Conditions for an energy difference from 2-RDM bounds: 6 electrons in 7 orbitals of the cation [CH2+]CC with its C2–H6 and C2–H7 bonds stretched to 1.90 Å

The cation C₃H₇⁺ (SMILES [CH2+]CC, with its heavy atoms numbered from the left), with its C2–H6 and C2–H7 bonds stretched from 1.08 to 1.90 Å. Bond lengths in Å: C1–C2 1.49. We keep 6 electrons in 7 localized RHF/def2-SVP orbitals, and freeze the other 18. Filled in the mean field: 1 = σ(C1–C2), 2 = σ(C2–H6), 3 = σ(C2–H7). Empty: 4 = sp(C1) − s(H10), 5 = σ*(C1–C2), 6 = σ*(C2–H6), 7 = σ*(C2–H7).

H = Σ h_pq E_pq + ½ Σ (pq|rs)(E_pq E_rs − δ_qr E_ps), where E_pq = a_p†a_q + b_p†b_q, and a and b annihilate up and down electrons. Our bounds are for this finite model, defined by these rounded integrals, with h_pq = h_qp, (pq|rs) = (qp|rs) = (rs|pq) and all others zero. Repulsion integrals under 15 were replaced by their mean field. All energies are in millihartree.
h11 = −3043, h22 = −2457, h33 = −2457, h44 = −1600, h55 = −2134, h66 = −2133, h77 = −2133, h12 = −81, h13 = −81, h15 = 290, h16 = −41, h17 = −41, h23 = −162, h25 = 52, h26 = −417, h27 = 11, h35 = 52, h36 = 11, h37 = −417, h45 = 26, h46 = 15, h47 = 15, h56 = −15, h57 = −15, h67 = 36
(11|11) = 686, (11|22) = 343, (11|33) = 343, (11|44) = 445, (11|55) = 619, (11|66) = 338, (11|77) = 338, (22|22) = 502, (22|33) = 313, (22|44) = 227, (22|55) = 359, (22|66) = 490, (22|77) = 304, (33|33) = 502, (33|44) = 227, (33|55) = 359, (33|66) = 304, (33|77) = 490, (44|44) = 586, (44|55) = 440, (44|66) = 222, (44|77) = 222, (55|55) = 614, (55|66) = 354, (55|77) = 354, (66|66) = 526, (66|77) = 298, (77|77) = 526
(14|14) = 22, (15|15) = 147, (23|23) = 18, (25|25) = 19, (26|26) = 159, (27|27) = 19, (35|35) = 19, (36|36) = 19, (37|37) = 159, (45|45) = 24, (56|56) = 18, (57|57) = 18, (67|67) = 19
(11|23) = 16, (11|25) = −34, (11|26) = 108, (11|27) = −15, (11|35) = −34, (11|36) = −15, (11|37) = 108, (11|67) = −45, (22|12) = 17, (22|15) = −72, (22|16) = 21, (22|23) = 25, (22|26) = 28, (22|27) = −21, (22|36) = 34, (22|37) = 86, (22|57) = 20, (33|13) = 17, (33|15) = −72, (33|17) = 21, (33|23) = 25, (33|26) = 86, (33|27) = 34, (33|36) = −21, (33|37) = 28, (33|56) = 20, (44|14) = 16, (44|15) = 97, (44|16) = −15, (44|17) = −15, (44|24) = −17, (44|25) = −21, (44|26) = 49, (44|34) = −17, (44|35) = −21, (44|37) = 49, (44|67) = −22, (55|23) = 26, (55|25) = −23, (55|26) = 119, (55|35) = −23, (55|37) = 119, (55|67) = −42, (66|15) = −74, (66|16) = 18, (66|26) = −17, (66|27) = −25, (66|36) = 33, (66|37) = 88, (66|57) = 16, (77|15) = −74, (77|17) = 18, (77|26) = 88, (77|27) = 33, (77|36) = −25, (77|37) = −17, (77|56) = 16
(12|15) = −15, (13|15) = −15, (14|45) = 20, (15|26) = −42, (15|37) = −42, (23|26) = 28, (23|37) = 28, (25|56) = 16, (26|37) = 43, (26|67) = −26, (35|57) = 16, (37|67) = −26

Let Δ be the energy of the lowest doublet with 5 electrons less that of the lowest singlet with 6, which is an ionization energy within these orbitals. The difference of two lower bounds only estimates Δ. A rigorous window takes each lower bound against the other state's upper bound, so its width is the sum of the two gaps. Which conditions narrow it? The variational 2-RDM (two-electron reduced density matrix) lower bound, or bootstrap, is a semidefinite program. Its unknowns are the one- and two-body moments (expectation values), and it minimizes ⟨H⟩ under conditions that the true state meets. The moments that it finds, the minimizer, need not be those of any state. They can be taken real, and averaged over spin rotations. For an open shell, averaging over rotations makes the program smaller but the bound weaker. We start with the sum rules ⟨N⟩ = 6, ⟨E_pq N⟩ = 6⟨E_pq⟩ and ⟨S²⟩ = 0 for the singlet, or ⟨N⟩ = 5, ⟨E_pq N⟩ = 5⟨E_pq⟩ and ⟨S²⟩ = ¾ for the doublet, and with ⟨O†O⟩ ≥ 0 for every O that removes two electrons (the P condition), adds two (Q) or moves one (G). At each step we try further conditions, going on to larger ones, up to a limit, if none gains much. We shortlist them by their results, and from that list keep for both states the cheapest that narrows the window at least two thirds as much as the best. Where a cost differs between the states we give the larger.

For orbital 1, say, α1 = a1†a1, β1 = b1†b1, α1′ = 1 − α1, n1 = E11, m1 = 2 − n1, q1 = n1 − 1, S1 is its spin, and z1, s1 and d1 project on zero, single and double occupation. Numbers are computed in floating point unless they are called proved. Proved bounds are rounded outwards. Unproved energies and gains can be off by 1 in their last digit, as we round them so that they add up. Working uses the printed numbers, an expectation value given without working uses the unrounded moments, and a 0 may be a small number rounded.

The upper bounds come from trial states. Their main configurations are given as the number of electrons in each orbital, with their weights rounded down.
With 6 electrons, the lowest singlet eigenvector is at −10368.186, with 2220000 85.7%, 2020020 5.7%, 2200002 5.7%, 0220200 0.53%, 2000022 0.37%, 2110020 0.20%.
With 5 electrons, the lowest doublet eigenvector is at −9760.813, with 2210000 45.5%, 2120000 45.5%, 2110010 1.4%, 2110001 1.4%, 2010020 1.2%, 2100002 1.2%.
They put Δ at 607.373.

Step 1. P, Q and G leave gaps of 4.725 and 9.164. So the difference of the two lower bounds has an error of −4.439, and the window on Δ has width 13.889.

We look at the singlet. We show a few of the moments, rounded, in units of 10⁻⁵. We mostly pick ones that differ a lot from the trial state's, or that a test below depends on.
moment | meaning | trial state | minimizer
d5 | σ*(C1–C2) doubly occupied | 641 | 853
m2n7 | holes in σ(C2–H6) times electrons in σ*(C2–H7) | 2831 | 5256
m3n6 | holes in σ(C2–H7) times electrons in σ*(C2–H6) | 2831 | 5256
n6n7 | electrons in σ*(C2–H6) times electrons in σ*(C2–H7) | 2252 | 4743
S1·S5 | spin correlation of σ(C1–C2) and σ*(C1–C2) | −171 | −184
E51² | a pair from σ(C1–C2) to σ*(C1–C2) | −15723 | −16941
E62E73 | electrons from σ(C2–H6) to σ*(C2–H6) and from σ(C2–H7) to σ*(C2–H7) | −7226 | −10335
Against the trial state, the minimizer changes the terms of H that move no electrons by +7.56. Among the others, it saves most on moving two electrons from σ(C2–H6) and σ(C2–H7) to σ*(C2–H6) and σ*(C2–H7) (−2.67), then a pair from σ(C1–C2) to σ*(C1–C2) (−1.79), then two electrons from σ(C1–C2) and σ(C2–H6) to σ*(C1–C2) and σ*(C2–H6) (−0.95).
With K = n4 + n5 + n6 + n7 electrons excited, ⟨K(K − 1)⟩/⟨K⟩ would be 1 for double excitations alone. It is 1.14 in the trial state and 1.47 in the minimizer, whose excitations come in larger bunches.

To find the numbered tests, we scan thousands of simple inequalities at the minimizer, and pick a few that it breaks, favouring short ones with a large estimated gain.

(1) An odd number of electrons in σ(C1–C2) leaves a net spin. With Y = m1 − 1 and T = S1 + 2 S5, Y + 2Tz is odd, so its square is at least 1, and averaging over rotations gives 3Y² + 4T² ≥ 3.
⟨Y²⟩ = ⟨1 − m1 + 2 z1⟩ = 100000 − 2106 + 2(770) = 99434
⟨T²⟩ = ⟨¾ s1 + 3 s5 + 4 S1·S5⟩ = ¾(565) + 3(216) + 4(−184) ≈ 336
⟨3Y² + 4T² − 3⟩ = 3(99434) + 4(336) − 300000 = −354, which is impossible. The trial state gives 273. Mixing in 354/627 ≈ 56% of the trial state would repair it, so alone it can close at most that much of the gap.

We look at the doublet. The unit is now 10⁻⁴.
moment | meaning | trial state | minimizer
q2n6 | excess electrons in σ(C2–H6) times electrons in σ*(C2–H6) | −322 | −478
q2q3 | excess electrons in σ(C2–H6) times excess electrons in σ(C2–H7) | −98 | 242
q3n7 | excess electrons in σ(C2–H7) times electrons in σ*(C2–H7) | −322 | −478
S2·S3 | spin correlation of σ(C2–H6) and σ(C2–H7) | 51 | −42
E62² | a pair from σ(C2–H6) to σ*(C2–H6) | −1558 | −1863
Against the trial state, the minimizer changes the terms of H that move no electrons by +5.18. Among the others, it saves most on moving a pair from σ(C2–H6) to σ*(C2–H6) (−4.86), then a pair from σ(C2–H7) to σ*(C2–H7) (−4.86), then two electrons from σ(C2–H6) and σ(C2–H7) to σ*(C2–H6) and σ*(C2–H7) (−3.30).

(2) X = q3 + n7, the electrons in σ(C2–H7) and σ*(C2–H7) less 1, takes integer values, so X² ≥ X.
⟨X⟩ = ⟨q3 + n7⟩ = 4447 + 591 = 5038
⟨X²⟩ = ⟨1 + n7 − s3 + 2 d7 + 2 q3n7⟩ = 10000 + 591 − 5206 + 2(195) + 2(−478) = 4819
⟨½X(X − 1)⟩ = ½(4819) − ½(5038) = −109.5, which is impossible. The trial state gives 25.3. So alone it can close at most 109.5/134.8 ≈ 81% of the gap.

(3) An odd number of electrons in orbital 4 and σ*(C2–H6) leaves a net spin. With Y = 2 q2 + n4 + n6 − 1 and T = S4 − S6, Y + 2Tz is odd, so 3Y² + 4T² ≥ 3.
⟨Y²⟩ = ⟨5 − 4 q2 − n4 − n6 − 4 s2 + 2 d4 + 2 d6 + 4 q2n4 + 4 q2n6 + 2 n4n6⟩ = 50000 − 4(4447) − 3 − 591 − 4(5206) + 2(1) + 2(195) + 4(0) + 4(−478) + 2(1) = 9276
⟨T²⟩ = ⟨¾ s4 + ¾ s6 − 2 S4·S6⟩ = ¾(0) + ¾(201) − 2(0) ≈ 151
⟨3Y² + 4T² − 3⟩ = 3(9276) + 4(151) − 30000 = −1568, which is impossible. The trial state gives 1189.

Erdahl's T1 condition is ⟨O†O + OO†⟩ ≥ 0 for any sum O of products of three annihilators. The three-body terms cancel. T2 is like T1, but for products of a creator followed by two annihilators. T2′ extends T2 by letting each of its two squares add its own single annihilators, on any of the same orbitals, to O. Braces limit O to some orbitals. Three sets in braces give the orbitals for each of O's three factors. Doublet or quartet limits O to that spin. We can ask that a few orbitals have a positive reduced density matrix, with only the electron numbers and spins that the other orbitals can complete. Its higher moments are new unknowns, shared with any other condition on those orbitals.
A condition's cost is its number of Lagrange multipliers: one for an equation or inequality, and r(r + 1)/2 for each spin block with r rows, which makes 3724 for P, Q and G. Its gain is the rise in the bound when we add it and solve again.
To search for good orbitals for a type of condition, we estimate the gains of many choices for one state, solve with up to three of the most promising, and list the best for that state. Other candidates may just take the orbitals of a numbered test. In all we solve with 17 conditions, and list 10.
condition | cost | singlet's gain | doublet's gain | error | width
(1) alone | 1 | 0.016 | 0.057 | −4.398 | 13.816
(2) alone | 1 | 0.000 | 0.632 | −3.807 | 13.257
density matrix of {3,7} | 15 | 0.000 | 0.632 | −3.807 | 13.257
(1) for every choice of orbitals | 42 | 0.016 | 0.057 | −4.398 | 13.816
T2′ on {1,5} | 81 | 0.029 | 0.082 | −4.386 | 13.778
density matrix of {2,4,6} | 105 | 0.000 | 0.634 | −3.805 | 13.255
(3) for every choice of orbitals | 105 | 0.000 | 0.275 | −4.164 | 13.614
T2 on {6,7}†{2,6}{3,7} | 172 | 0.131 | 0.105 | −4.465 | 13.653
quartet T1 on {1,2,3,5,6,7} | 210 | 0.531 | 0.355 | −4.615 | 13.003
T1 on {2,3,6,7} | 220 | 1.447 | 1.873 | −4.013 | 10.569
We keep T1 on {2,3,6,7}, and the gaps become 3.278 and 7.291.

Step 2. The doublet has the larger gap.
moment | meaning | trial state | minimizer
d5 | σ*(C1–C2) doubly occupied | 55 | 82
q2q3 | excess electrons in σ(C2–H6) times excess electrons in σ(C2–H7) | −98 | 32
S1·S5 | spin correlation of σ(C1–C2) and σ*(C1–C2) | −78 | −83
S2·S3 | spin correlation of σ(C2–H6) and σ(C2–H7) | 51 | 15
E51² | a pair from σ(C1–C2) to σ*(C1–C2) | −1439 | −1653

The negative eigenvalues of the whole T1 matrix, over spin orbitals, add up to −1250 in those units, with most weight on products of the orbitals 125 (13%), 135 (13%), 156 (6%) and 157 (6%). Those of T2 add up to −5778, led by 6†15 (3%), 7†15 (3%), 1†12 (3%) and 1†13 (3%).

(4) This tests the spins and occupations of σ(C1–C2), σ*(C1–C2) and σ*(C2–H6) with the T2 operators u = b5†a1a5, v = b6†a1a6 and w = b7†a1a7, writing (u,v) for ⟨u†v + vu†⟩.
(u,u) = ⟨α1α5β5′ + α1′α5′β5⟩ = ⟨½ n5 − d5 + ⅔ S1·S5⟩ = ½(269) − 82 + ⅔(−83) ≈ −2.8, which is already impossible
(v,v) = ⟨α1α6β6′ + α1′α6′β6⟩ = ⟨½ n6 − d6 + ⅔ S1·S6⟩ = ½(603) − 174 + ⅔(−24) = 111.5
(w,w) = ⟨α1α7β7′ + α1′α7′β7⟩ = ⟨½ n7 − d7 + ⅔ S1·S7⟩ = ½(603) − 174 + ⅔(−24) = 111.5
(u,v) = ⟨−a5†b6†b5a6⟩ = ⟨⅔ S5·S6⟩ = ⅔(21) = 14
(u,w) = ⟨−a5†b7†b5a7⟩ = ⟨⅔ S5·S7⟩ = ⅔(21) = 14
(v,w) = ⟨−a6†b7†b6a7⟩ = ⟨⅔ S6·S7⟩ = ⅔(13) ≈ 8.7
For O = 10u − v − w, (O,O) = 100(−2.8) + 111.5 + 111.5 − 20(14) − 20(14) + 2(8.7) ≈ −600, which is impossible. The trial state gives 349.

(5) W = 5 S1·S5 − 3 S2·S5 vanishes unless σ*(C1–C2) has an unpaired electron. If only orbital 1 has one too, W ≥ −15/4, and if only 2 has, W ≥ −¾. If both have, W is ½ in the quartet and −4 or 3 in the doublets. So W ≥ −4 s5.
⟨4 s5 + 5 S1·S5 − 3 S2·S5⟩ = 4(106) + 5(−83) − 3(28) = −75, which is impossible. The trial state gives 32. So alone it can close at most 75/107 ≈ 70% of the gap.

We solve with 27 conditions, and list 10. From a long list like this one we also drop some at random, but never the best of all for that state.
condition | cost | singlet's gain | doublet's gain | error | width
(5) alone | 1 | 0.000 | 0.072 | −3.941 | 10.497
(4) with any coefficients | 6 | 0.025 | 0.110 | −3.928 | 10.434
T2′ on {1,5} | 81 | 0.045 | 0.041 | −4.017 | 10.483
density matrix of {1,2,5} | 105 | 0.173 | 0.411 | −3.775 | 9.985
density matrices of {1,2,3} and {1,3,5} | 210 | 0.221 | 0.656 | −3.578 | 9.692
T2 on {5,6,7}†{1}{5,6,7} | 216 | 0.098 | 0.160 | −3.951 | 10.311
T1 on {1,2,3,5} | 220 | 0.163 | 0.485 | −3.691 | 9.921
T1 on {1,2,3,5,6} | 875 | 0.633 | 0.913 | −3.733 | 9.023
T2 on {2,3,6,7}†{1,5}{1,2,3} | 1200 | 0.272 | 0.783 | −3.502 | 9.514
T1 on {1,2,5}{3,5,7}{2,3,5,6,7} | 1446 | 0.934 | 1.803 | −3.144 | 7.832
We keep T1 on {1,2,5}{3,5,7}{2,3,5,6,7}, and the gaps become 2.344 and 5.488.

Step 3. The doublet has the larger gap.
moment | meaning | trial state | minimizer
d5 | σ*(C1–C2) doubly occupied | 55 | 77
m1 | holes in σ(C1–C2) | 248 | 334
m1n6 | holes in σ(C1–C2) times electrons in σ*(C2–H6) | 49 | 171
S5·S6 | spin correlation of σ*(C1–C2) and σ*(C2–H6) | 0 | 4
E73² | a pair from σ(C2–H7) to σ*(C2–H7) | −1558 | −1688

(6) W = 5 S1·S5 − 3 S5·S6 vanishes unless σ*(C1–C2) has an unpaired electron. If only orbital 1 has one too, W ≥ −15/4, and if only 6 has, W ≥ −¾. If both have, W is ½ in the quartet and −4 or 3 in the doublets. So W ≥ −4 s5.
⟨4 s5 + 5 S1·S5 − 3 S5·S6⟩ = 4(93) + 5(−79) − 3(4) = −35, which is impossible. The trial state gives 34. So alone it can close at most 35/69 ≈ 51% of the gap.

(7) This tests the amplitude for moving an electron from σ*(C1–C2) to σ*(C2–H7) with the T2 operators u = b5†a1a5 and v = b7†a1a5.
(u,u) = ⟨α1α5β5′ + α1′α5′β5⟩ = ⟨½ n5 − d5 + ⅔ S1·S5⟩ = ½(248) − 77 + ⅔(−79) ≈ −5.7, which is already impossible
(v,v) = ⟨α1α5β7′ + α1′α5′β7⟩ = ⟨½ n5 − ¼ m1n5 + ¼ m1n7 − ¼ n5n7 + ⅓ S1·S5 + ⅓ S1·S7 + ⅓ S5·S7⟩ = ½(248) − ¼(382) + ¼(139) − ¼(81) + ⅓(−79) + ⅓(−8) + ⅓(4) ≈ 15.3
(u,v) = ⟨b7†b5α1′ − b7†b5α5⟩ = ⟨−½ n5E75 + ⅓ E75m1 − ⅙ E71E15⟩ = −½(6) + ⅓(−14) − ⅙(−27) ≈ −3.2
For O = 6u + v, (O,O) = 36(−5.7) + 15.3 + 12(−3.2) ≈ −228, which is impossible. The trial state gives 35.

We solve with 23 conditions, and list 11.
condition | cost | singlet's gain | doublet's gain | error | width
(6) alone | 1 | 0.000 | 0.029 | −3.115 | 7.803
T2 on {5,7}†{1}{5} | 13 | 0.001 | 0.068 | −3.077 | 7.763
density matrix of {1,5,6} | 105 | 0.052 | 0.187 | −3.009 | 7.593
density matrices of {1,2,5}, {1,3,5}, {1,5,6} and {1,5,7} | 420 | 0.094 | 0.416 | −2.822 | 7.322
T2′ on {1,3,5} | 606 | 0.032 | 0.109 | −3.067 | 7.691
density matrix of {2,3,6,7} | 902 | 0.265 | 1.076 | −2.333 | 6.491
quartet T2 on {1,2,3,6,7} | 1275 | 0.276 | 0.605 | −2.815 | 6.951
T2 on {1,2,5,6}†{1,5}{1,2,3,5} | 1386 | 0.076 | 0.204 | −3.016 | 7.552
T2 on {2,3,6,7}†{3,7}{2,3,6,7} | 1386 | 0.030 | 0.217 | −2.957 | 7.585
T1 on {1,2,3,5,6,7} | 2695 | 0.784 | 1.790 | −2.138 | 5.258
T2′ on {2,3,6,7}†{1,2,3}{2,6,7} | 3609 | 0.133 | 0.895 | −2.382 | 6.804
We keep T1 on {1,2,3,5,6,7}, and the gaps become 1.560 and 3.698.

Step 4. The doublet has the larger gap.
moment | meaning | trial state | minimizer
m1 | holes in σ(C1–C2) | 248 | 300
n6n7 | electrons in σ*(C2–H6) times electrons in σ*(C2–H7) | 55 | 132
S2·S3 | spin correlation of σ(C2–H6) and σ(C2–H7) | 51 | 17
E51² | a pair from σ(C1–C2) to σ*(C1–C2) | −1439 | −1540
E72E63 | electrons from σ(C2–H6) to σ*(C2–H7) and from σ(C2–H7) to σ*(C2–H6) | 453 | 636

We solve with 12 conditions, and list 6.
condition | cost | singlet's gain | doublet's gain | error | width
quartet T1 | 630 | 0.020 | 0.002 | −2.156 | 5.236
T2 on {2,3,5,6,7}†{5}{1,2,3,6} | 1030 | 0.010 | 0.109 | −2.039 | 5.139
quartet T2 on {1,2,3,6,7} | 1275 | 0.001 | 0.211 | −1.928 | 5.046
T2′ on {2,3,6,7} | 2928 | 0.046 | 0.185 | −1.999 | 5.027
all of T1 | 6958 | 0.219 | 0.094 | −2.263 | 4.945
T2 on {1,2,3,6,7}†{2,3,6,7}{1,2,3,6,7} | 8535 | 0.126 | 0.686 | −1.578 | 4.446
We keep T2 on {1,2,3,6,7}†{2,3,6,7}{1,2,3,6,7}, and the gaps become 1.434 and 3.012.

In one more step we find no promising test that differs much from the earlier ones. We solve with 8 conditions, but the one that we would keep narrows the window by only 10%. We stop without it.

For comparison, P, Q and G would leave 1.341 and 3.604 with all of T1 at a cost of 6958, or 0.151 and 0.830 with all of T2′ at a cost of 74781.

For the member of the multiplet with Sz = S, which S₊ annihilates, instead of the average over rotations, P, Q and G alone would cost 10675 and leave an energy gap of 4.017 for the doublet.

For the conditions that we kept, the Lagrange multipliers write H as a constant plus terms with nonnegative expectation values (a sum-of-squares certificate, too long to print). Rounding them and the trial states, checking in exact arithmetic and rounding the result outwards proves −10369.620 ≤ E(singlet) ≤ −10368.185 and −9763.826 ≤ E(doublet) ≤ −9760.813.
So 604.359 ≤ Δ ≤ 608.807.